Power iteration with two-sided bounds for the quantum Fredrickson–Andersen model on a tetrahedron

The bonds ⟨ij⟩ are 1–2, 1–3, 1–4, 2–3, 2–4, 3–4. Each site is 0 or 1 (excited, at energy δ), and at least one is excited. A site flips with amplitude −g times its number of excited neighbours. Enclose the lowest eigenvalue E₀ for
  (a) g = 3; δ = 2
  (b) g = 2; δ = 1
  (c) g = 1; δ = 1
  (d) g = 2; δ = 3

Bounds are rounded outwards (lower ones down, upper ones up). Percentages come from the rounded numbers as printed.

(a) No off-diagonal element is positive, so by Perron–Frobenius some ground state is nonnegative and has every symmetry. Up to the site permutations (1 2 3 4) and (1 2), the amplitudes (with their weights) are ψ₁ on 1000 (4), ψ₂ on 1100 (6), ψ₃ on 1110 (4), ψ₄ on 1111 (1). The weight w counts the configurations that share an amplitude. H is symmetric for the squared norm Σ wψ², and ⟨H⟩ = Σ wψ(Hψ)/Σ wψ². On the amplitudes, H acts as
  (Hψ)₁ = 2ψ₁ − 9ψ₂
  (Hψ)₂ = −6ψ₁ + 4ψ₂ − 12ψ₃
  (Hψ)₃ = −18ψ₂ + 6ψ₃ − 9ψ₄
  (Hψ)₄ = −36ψ₃ + 8ψ₄

For any positive ψ, E₀ lies between the least and the greatest ratio Hψ/ψ (Collatz–Wielandt), taken entry by entry. A well-chosen constant minus H amplifies the ground state, at least for the first few steps. Apply 3 − H repeatedly, removing common factors. Each row gives valid bounds, rounded outwards, with the first entry that sets each, and the best are kept:
ψ | Hψ | least ratio | greatest ratio
(1, 1, 1, 1) | (−7, −14, −21, −28) | −28.0000 (ψ₄) | −7.0000 (ψ₁)
(10, 17, 24, 31) | (−133, −280, −441, −616) | −19.8710 (ψ₄) | −13.3000 (ψ₁)
(163, 331, 513, 709) | (−2653, −5810, −9261, −12796) | −18.0527 (ψ₃) | −16.2760 (ψ₁)
The last ψ has ⟨H⟩ = −41344352/2318999 ≤ −17.8285.

Hence −18.0527 ≤ E₀ ≤ −17.8285, a gap of 1.1% of the trial energy's depth below the best unsymmetrized configuration (at 2). Numerically (uncertified) E₀ ≈ −17.8385, so the lower bound has 96% of the slack.

(b) Now
  (Hψ)₁ = ψ₁ − 6ψ₂
  (Hψ)₂ = −4ψ₁ + 2ψ₂ − 8ψ₃
  (Hψ)₃ = −12ψ₂ + 3ψ₃ − 6ψ₄
  (Hψ)₄ = −24ψ₃ + 4ψ₄

Apply 2 − H repeatedly:
ψ | Hψ | least ratio | greatest ratio
(1, 1, 1, 1) | (−5, −10, −15, −20) | −20.0000 (ψ₄) | −5.0000 (ψ₁)
(7, 12, 17, 22) | (−65, −140, −225, −320) | −14.5455 (ψ₄) | −9.2857 (ψ₁)
(79, 164, 259, 364) | (−905, −2060, −3375, −4760) | −13.0770 (ψ₄) | −11.4556 (ψ₁)
The last ψ has ⟨H⟩ = −7542160/587160 ≤ −12.8451.

Hence −13.0770 ≤ E₀ ≤ −12.8451, a gap of 1.7% of the trial energy's depth below the best unsymmetrized configuration (at 1). Numerically E₀ ≈ −12.8569, so the lower bound has 95% of the slack.

(c) Now
  (Hψ)₁ = ψ₁ − 3ψ₂
  (Hψ)₂ = −2ψ₁ + 2ψ₂ − 4ψ₃
  (Hψ)₃ = −6ψ₂ + 3ψ₃ − 3ψ₄
  (Hψ)₄ = −12ψ₃ + 4ψ₄

Apply 1 − H repeatedly:
ψ | Hψ | least ratio | greatest ratio
(1, 1, 1, 1) | (−2, −4, −6, −8) | −8.0000 (ψ₄) | −2.0000 (ψ₁)
(3, 5, 7, 9) | (−12, −24, −36, −48) | −5.3334 (ψ₄) | −4.0000 (ψ₁)
(15, 29, 43, 57) | (−72, −144, −216, −288) | −5.0527 (ψ₄) | −4.8000 (ψ₁)
(87, 173, 259, 345) | (−432, −864, −1296, −1728) | −5.0087 (ψ₄) | −4.9655 (ψ₁)
The last ψ has ⟨H⟩ = −2985984/597199 ≤ −4.9999.

Hence −5.0087 ≤ E₀ ≤ −4.9999, a gap of 0.15% of the trial energy's depth below the best unsymmetrized configuration (at 1). Numerically E₀ ≈ −5.00000, so the lower bound has 99% of the slack.

(d) Now
  (Hψ)₁ = 3ψ₁ − 6ψ₂
  (Hψ)₂ = −4ψ₁ + 6ψ₂ − 8ψ₃
  (Hψ)₃ = −12ψ₂ + 9ψ₃ − 6ψ₄
  (Hψ)₄ = −24ψ₃ + 12ψ₄

Apply 7 − H repeatedly:
ψ | Hψ | least ratio | greatest ratio
(1, 1, 1, 1) | (−3, −6, −9, −12) | −12.0000 (ψ₄) | −3.0000 (ψ₁)
(10, 13, 16, 19) | (−48, −90, −126, −156) | −8.2106 (ψ₄) | −4.8000 (ψ₁)
(118, 181, 238, 289) | (−732, −1290, −1764, −2244) | −7.7648 (ψ₄) | −6.2033 (ψ₁)
The last ψ has ⟨H⟩ = −4074288/562359 ≤ −7.2449.

Hence −7.7648 ≤ E₀ ≤ −7.2449, a gap of 5.1% of the trial energy's depth below the best unsymmetrized configuration (at 3). Numerically E₀ ≈ −7.2630, so the lower bound has 97% of the slack.